Ground-state energy in 9 dimensions of matter with the Yukawa repulsion exp(−10r)/r

Identical classical particles lie in 9 dimensions at mean density 1, with the pair energy v(r) = exp(−10r)/r. Bound e₀, the infimum of the energy per particle e over all periodic configurations, with any cell and any number of particles in it.

Bounds are rounded outwards (lower ones down, upper ones up). Gaps come from the printed bounds.

The potential is a mixture of Gaussians, v = ∫ exp(−τr²) dμ with dμ = exp(−25/τ) dτ/√(πτ). Each is positive and has a positive transform, so it contributes at least the larger of 0 and [(π/τ)^(9/2) − 1]/2. So split v at τ = π into the narrow part s and the wide part w, with ŵ(k) = ∫₀^π (π/τ)^(9/2) exp(−π²k²/τ) dμ. Poisson summation gives
e = b + ½ Σ n s(r) + ½ Σ m ŵ(k),
where n is the mean number of partners at distance r, m ≥ 0 is the Bragg intensity at |k| > 0 (1 for each reciprocal vector of a lattice), and transforms use exp(−2πik·x). Both sums are nonnegative, as in Onsager's argument, so e₀ ≥ b = [ŵ(0) − w(0)]/2 ≈ (0.000065243 − 0.000037538)/2, which rounds down to 0.000013852.

The lowest six of 8 crystals, with both sums taken over all shells and their tails bounded:
crystal | first two r (n) | ½ Σ n s | first two k (m) | ½ Σ m ŵ | e, at most
D₉⁺ | 1.414 (144), 1.5 (256) | 0.00004338 | 1.414 (144), 1.5 (256) | 0.00000733 | 0.00006457
A₉⁺² | 1.344 (90), 1.503 (252) | 0.00005435 | 1.331 (90), 1.488 (90) | 0.00000821 | 0.00007642
A₉⁺⁵ | 1.331 (90), 1.488 (90) | 0.00005656 | 1.344 (90), 1.503 (252) | 0.00000816 | 0.00007858
D₉ | 1.309 (144), 1.852 (2034) | 0.00009226 | 1.08 (18), 1.527 (144) | 0.00001228 | 0.00011840
A₉ | 1.244 (90), 1.76 (1260) | 0.00012366 | 1.078 (20), 1.438 (90) | 0.00001370 | 0.00015122
D₉* | 1.08 (18), 1.527 (144) | 0.000171967 | 1.309 (144), 1.852 (2034) | 0.000011379 | 0.00019720

The sums can't both be small. For any radial Schwartz function g, Σ n g(r) − Σ m ĝ(k) = ĝ(0) − g(0), so g ≤ s and ĝ ≥ −ŵ give Cohn and Kumar's bound e₀ ≥ b + [ĝ(0) − g(0)]/2. One shell, the same in r and k, satisfies this identity for every cubic in x = πr² times e⁻ˣ if 8x² − 78x + 143 = 0 and n = m = eˣ/((4/9)x − 1). The larger root is x = 7.302, so r = 1.5246 and n = 660.6. A cubic can thus gain at most (660.6/2)(9.671×10⁻⁸ + 1.892×10⁻⁸), which rounds up to 3.82×10⁻⁵. With x = πr² and y = πk², the transform takes x, x², x³ times e⁻ˣ to 4.5 − y, 24.75 − 11y + y², 160.875 − 107.25y + 19.5y² − y³ times e⁻ʸ. So
g = (4.89×10⁻⁵ + (7.62×10⁻⁶)x + (9.22×10⁻⁶)x² − (1.17×10⁻⁶)x³) e⁻ˣ has
ĝ = (0.00012316125 + (1.64425×10⁻⁵)y − (1.3595×10⁻⁵)y² + (1.17×10⁻⁶)y³) e⁻ʸ.
Interval arithmetic proves both inequalities for this pair, which gains 3.7130625×10⁻⁵: e₀ ≥ 0.000050.

Optimized polynomials, verified in the same way. Gaps are relative to the upper bound. The shells (uncertified) are the first with a weight over 0.001 in the relaxed optimum, the cheapest n, m ≥ 0 that obey Poisson's formula to that degree. No configuration need have them.
degree | r (n) | k (m) | lower bound | gap | seconds
3 | 1.525 (661) | 1.525 (661) | 0.0000520 | 19% | 0.07
7 | 1.474 (437), 2.114 (7732) | 1.474 (437), 2.114 (7732) | 0.00006024 | 6.7% | 0.1
11 | 1.464 (402), 2.053 (5143) | 1.464 (402), 2.053 (5143) | 0.00006191 | 4.1% | 0.1
19 | 1.461 (391), 2.032 (4417) | 1.46 (391), 2.032 (4417) | 0.00006241 | 3.3% | 0.2
31 | 1.46 (390), 2.03 (4348) | 1.46 (390), 2.03 (4348) | 0.00006246 | 3.3% | 0.3
So 0.00006246 ≤ e₀ ≤ 0.00006457.

On the D₉⁺ crystal, the slack n (s − g)/2 or m (ŵ + ĝ)/2 of the last g is shared as 38.4% at r = 1.414, 22.2% at r = 1.5, 1.7% at r = 2, 19.8% at k = 1.414, 13.0% at k = 1.5, 1.5% at k = 2 and 3.4% farther out.

With the g of degree 31, Σ n (s − g) is at most twice the gap of 2.11×10⁻⁶ in any configuration at least as good as the best crystal here. For r ≤ 1.15, s − g ≥ 4.6×10⁻⁶, so a particle averages at most 0.92 partners there, where an ideal gas has 12. For r ≤ 1.3, s − g ≥ 3.5×10⁻⁷, so a particle averages at most 13 partners there, where an ideal gas has 35.